A stack of three layers of electrons and holes

Fermions with the Coulomb interaction fill parallel planes, each with density 1/(πr_s²) and a neutralizing background in that plane, with no tunnelling. In Hartree units, we bound the ground-state energy per particle, ε, for d = 8, 15 and 40.

Layer | Height z | Charge | r_s | Flavours | Principal masses
1 | 0 | −1 | 30 | 6 | 0.5, 2.5
2 | d | 1 | 15 | 2 | 1
3 | 2d | 1 | 20 | 2 | 2

Bounds on ε are rounded outwards (lower ones down, upper ones up). Gaps and the trial's gain come from the printed numbers.

A layer with ν flavours has kinetic energy at least t = 1/(ν m r_s²), and its Fermi sea has the exchange energy −8/(3π√ν r_s), with m the masses' geometric mean and exchange reduced by the ellipse. From above, each layer is independently a sea, a polarized sea or a crystal (a polarized determinant of Gaussians on a triangular lattice). Let x be its share of the particles.

Layer | Share x | t | Exchange | Best state | Kinetic | Potential
1 | 4/29 | 0.000166 | −0.0111 | crystal | 0.00316 | −0.03377
2 | 16/29 | 0.00222 | −0.0400 | crystal | 0.00890 | −0.06627
3 | 9/29 | 0.000625 | −0.0300 | crystal | 0.00410 | −0.05204
So Σxt = 0.00144 and ε ≤ −0.0507.

From below (Onsager, Lieb–Narnhofer), smear each charge of layer i, and its background, over a ball of radius Rᵢ, and let zᵢⱼ be the layers' distances. By Newton's theorem that can only lower repulsion, and leaves attraction alone if Rᵢ + Rⱼ ≤ zᵢⱼ. The smeared energy is positive, once the self-energies 3x/(5R) are added. A sheet's potential is −2πn|z|, so unsmearing the backgrounds costs xᵢ⟨|zᵢⱼ + h − h′| − zᵢⱼ⟩/r_s,j² for each ordered pair of layers, h and h′ being heights in their balls. Within a layer that's 18xR/(35r_s²). For hollow shells 3/5 and 18/35 become 1/2 and 2/3.

d = 8 | 1 | 2 | 3
R | 2.8 | 5.2 | 13.2
R/r_s | 0.093 | 0.35 | 0.66
self-energy | 0.02956 | 0.06366 | 0.01411
own background | 0.00022 | 0.00656 | 0.00527
Opposite charges about touch for 1–2 (2.8 + 5.2 ≤ 8) and 1–3 (2.8 + 13.2 ≤ 16). The overlap 2–3 (5.2 + 13.2 > 8) costs 0.00153. So ε ≥ 0.00144 − 0.10733 − 0.01205 − 0.00153, which certifies −0.1195.

d = 15 | 1 | 2 | 3
R | 5.7 | 9.3 | 17.8
R/r_s | 0.19 | 0.62 | 0.89
self-energy | 0.01452 | 0.03560 | 0.01046
own background | 0.00045 | 0.01173 | 0.00710
Opposite charges about touch for 1–2 (5.7 + 9.3 ≤ 15). The overlap 2–3 (9.3 + 17.8 > 15) costs 0.00068. So ε ≥ 0.00144 − 0.06058 − 0.01928 − 0.00068, which certifies −0.0791.

d = 40 | 1 | 2 | 3
R | 24.2 | 15.8 | 21.6
R/r_s | 0.81 | 1.1 | 1.1
self-energy | 0.00342 | 0.02095 | 0.00862
own background | 0.00191 | 0.01993 | 0.00862
Opposite charges about touch for 1–2 (24.2 + 15.8 ≤ 40). No two layers' balls overlap. So ε ≥ 0.00144 − 0.03299 − 0.03046, which certifies −0.0621.

ε ≥ | d = 8 | d = 15 | d = 40
equal shells | −0.1326 (R = 4) | −0.0822 (R = 7.5) | −0.0658 (R = 14.9)
unequal shells | −0.1070 | −0.0753 | −0.0643
unequal balls | −0.1195 | −0.0791 | −0.0621
best gap/0.0521, the trial's gain over Σxt | 108% | 47% | 22%